Proving the ground-state spin of a seven-site cluster with nine bonds as a site energy varies

The seven sites have one orbital each, and the nine bonds are 1–2–…–7, 1–5, 2–6 and 4–6. The Hamiltonian is H = −t Σ hᵢⱼ + U Σ nᵢ↑nᵢ↓, where hᵢⱼ = Σσ (c†ᵢσ cⱼσ + h.c.) hops along a bond. Here t = 1 and U = 4, so energies are in units of t.

Let H(λ) be this Hamiltonian with the energy of sites 1 and 3 raised by λ. E(S) is the finite model's lowest energy with four electrons and total spin S. Which spin is lowest at each point of 0 ≤ λ ≤ 1.5?

Lower bounds are rounded down, intervals where the spin is proved are rounded inwards, and those that contain a crossing outwards. Percentages come from the printed intervals.

Values on a grid prove nothing in between, but each E is a minimum of functions linear in λ, and so is concave. It therefore lies above the chord through any two lower bounds, between their points, and below the straight line ⟨H(λ)⟩ of any one trial state, whose slope is that state's occupation of the shifted sites. The lower bounds below come from verified Cholesky factorizations (the numbers of multiplets are 196 for S = 0 and 210 for S = 1; 0.2 s in all), and the lines from the lowest state at each point, rounded upwards.

λ | E(0) ≥ | line above E(0) | E(1) ≥ | line above E(1) | other spins ≥
0 | −5.9937 | −5.9936 + 1.1345λ | −6.0268 | −6.0267 + 1.3589λ | −4.7414
0.13 | −5.8519 | −5.9878 + 1.0459λ | −5.8532 | −6.0237 + 1.3124λ | −4.5864
0.2 | −5.7804 | −5.9798 + 0.9973λ | −5.7622 | −6.0194 + 1.2866λ | −4.5056
0.5 | −5.5122 | −5.9087 + 0.7932λ | −5.4691 | −5.7685 + 0.599λ | −4.1818
0.8 | −5.3015 | −5.796 + 0.6182λ | −5.3025 | −5.7134 + 0.5138λ | −3.8953
1 | −5.1875 | −5.7126 + 0.5253λ | −5.2049 | −5.6683 + 0.4635λ | −3.7250
1.5 | −4.9689 | −5.5145 + 0.3638λ | −5.0004 | −5.5392 + 0.3593λ | −3.3686

The lines above E(1) from λ = 1 and 1.5 meet at λ ≈ 1.239, at a height of −5.0940. The nearest rival chord, under E(0), is at −5.0830 there and clears both ends too, so S = 1 on that whole interval. Between λ = 0.13 and 0.2, the chord under E(0) minus the line −6.0237 + 1.3124λ above E(1) goes from 0.001188 to −0.01918, which gives S = 1 from 0.13 up to 0.134. Between λ = 0.2 and 0.13, the chord under E(1) minus the line −5.9798 + 0.9973λ above E(0) goes from 0.01814 to −0.003049, which gives S = 0 from 0.2 down to 0.141. The points were chosen one at a time, each near the middle of a long stretch that was still open. Using every interval's chords and the lines from its two ends, they decide this much:

point added | proved | share of the range left open
0 and 1.5 | S = 1 on (0, 0.04) and (1.41, 1.5) | 91%
1 | S = 1 on (0, 0.05) and (0.95, 1.5) | 60%
0.5 | S = 1 on (0, 0.08) and (0.91, 1.5); S = 0 on (0.37, 0.66) | 36%
0.2 | S = 1 on (0, 0.11) and (0.91, 1.5); S = 0 on (0.15, 0.66) | 19%
0.8 | S = 1 on (0, 0.116) and (0.796, 1.5); S = 0 on (0.145, 0.783) | 2.8%
0.13 | S = 1 on (0, 0.134) and (0.796, 1.5); S = 0 on (0.136, 0.783) | 1.0%

The triplet and the singlet cross somewhere in 0.134 ≤ λ ≤ 0.136. At λ = 0.13 their lines' slopes are 1.3124 and 1.0459, so raising λ favours the singlet. The singlet and the triplet cross somewhere in 0.783 ≤ λ ≤ 0.796. At λ = 0.8 their lines' slopes are 0.6182 and 0.5138, so raising λ favours the triplet.